Two equal rooms joined by three doors

The hard box 0 < x < 22, 0 < y < 9 has a thin hard wall at x = 11, open for 0 < y < 1, 2 < y < 4 and 6 < y < 9. Bound the lowest levels of the continuum −∇².

Bounds, including those on the lowest level's shift, are rounded outwards (lower ones down, upper ones up). Gaps and the shift come from the printed numbers.

Without the wall, the first levels are 565π²/39204 = 0.1422 and 202π²/9801 = 0.2034139. With the doors shut, the first is 202π²/9801 = 0.2034139. At energy E, the mode sin qy with q = mπ/9 has κ = √(q² − E), and with unit value at the wall and zero at both ends, its slope drops there by D = 2κ coth 11κ.

Weinstein's method lowers the levels by relaxing ψ = 0 on the wall to the single condition ∫gψ dy = 0. Take g = 3 on (1, 1.25), 3 on (1.25, 1.75), 9 on (1.75, 2), 12 on (4, 4.25), 5 on (4.25, 5.75) and 10 on (5.75, 6), so that G = ∫g sin qy dy = [3 cos(q) + 6 cos(7q/4) − 9 cos(2q) + 12 cos(4q) − 7 cos(17q/4) + 5 cos(23q/4) − 10 cos(6q)]/q. At E = 0.195:

m | κ | D | G | G²/D ≤
1 | 0.27047i | −3.220 | 14.8974 | −68.92
2 | 0.5407 | 1.081 | 0.273 | 0.07
3 | 0.9495 | 1.899 | −4.690 | 11.59
4 | 1.3246 | 2.649 | 7.970 | 23.98
5 | 1.6885 | 3.377 | 5.213 | 8.05
6 | 2.0473 | 4.095 | −3.726 | 3.40
7 | 2.403 | 4.806 | −3.365 | 2.36
8 | 2.7574 | 5.515 | −4.171 | 3.16
9 | 3.1104 | 6.221 | −2.283 | 0.84
10 | 3.4626 | 6.925 | 2.718 | 1.07

The later terms add at most 10.26, for a total of at most −4.14. A negative total means that the constraint removes the one level below E, so λ₁ ≥ 0.195. From above, let ψ solve −∇²ψ = Eψ in each room. Across the doors it is piecewise linear, with 0 at the ends and 1 at 0.5, 5 at 2.5, 6 at 3, 6 at 3.5, 5 at 6.5 and 5 at 7.5. Its transform is F = [4 sin(q/2) − 2 sin(q) − 10 sin(2q) + 8 sin(5q/2) + 2 sin(3q) + 12 sin(7q/2) − 12 sin(4q) − 10 sin(6q) + 10 sin(13q/2) + 10/3 sin(15q/2)]/q². At E = 0.197:

m | κ | D | F | F²D ≤
1 | 0.27414i | −4.327 | 12.873 | −717.0
2 | 0.5389 | 1.078 | −1.273 | 1.8
3 | 0.9485 | 1.897 | 7.599 | 109.6
4 | 1.324 | 2.648 | −10.011 | 265.4
5 | 1.688 | 3.376 | −4.465 | 67.4
6 | 2.047 | 4.094 | 2.764 | 31.3
7 | 2.403 | 4.806 | 2.328 | 26.1
8 | 2.757 | 5.514 | 3.769 | 78.4
9 | 3.110 | 6.220 | 0.675 | 2.9
10 | 3.4623 | 6.925 | −2.176 | 32.8

The later terms add at most 77.5, for a total of at most −23.8. This has the sign of ∫|∇ψ|² − Eψ², so λ₁ ≤ 0.197. With several functions of each kind the sums become matrices, whose negative eigenvalues count the levels. The first row below starts afresh, with a constant g on each piece of wall and a single hat function in each door, and later rows subdivide these, most finely near the wall's tips. Levels that the first row already fixes to within 0.05% are left out.

functions g, ψ | λ₁ | λ₃ | λ₅ | λ₁'s gap/shift | time
2, 3 | 0.1944 to 0.1983 | 0.411 to 0.427 | 0.539 to 0.558 | 52% | 0.1 s
10, 10 | 0.19547 to 0.19632 | 0.4154 to 0.4188 | 0.5519 to 0.5539 | 11% | 0.2 s
18, 21 | 0.19575 to 0.19598 | 0.4165 to 0.4174 | 0.5525 to 0.5531 | 3.0% | 0.3 s
38, 46 | 0.195847 to 0.195867 | 0.4168 to 0.4170 | 0.5527 to 0.5529 | 0.27% | 0.6 s

The shift of λ₁ from the shut room is 0.007546 to 0.007567, and the table divides by the first. This shift is also the splitting from the lowest odd state, since that ignores the doors.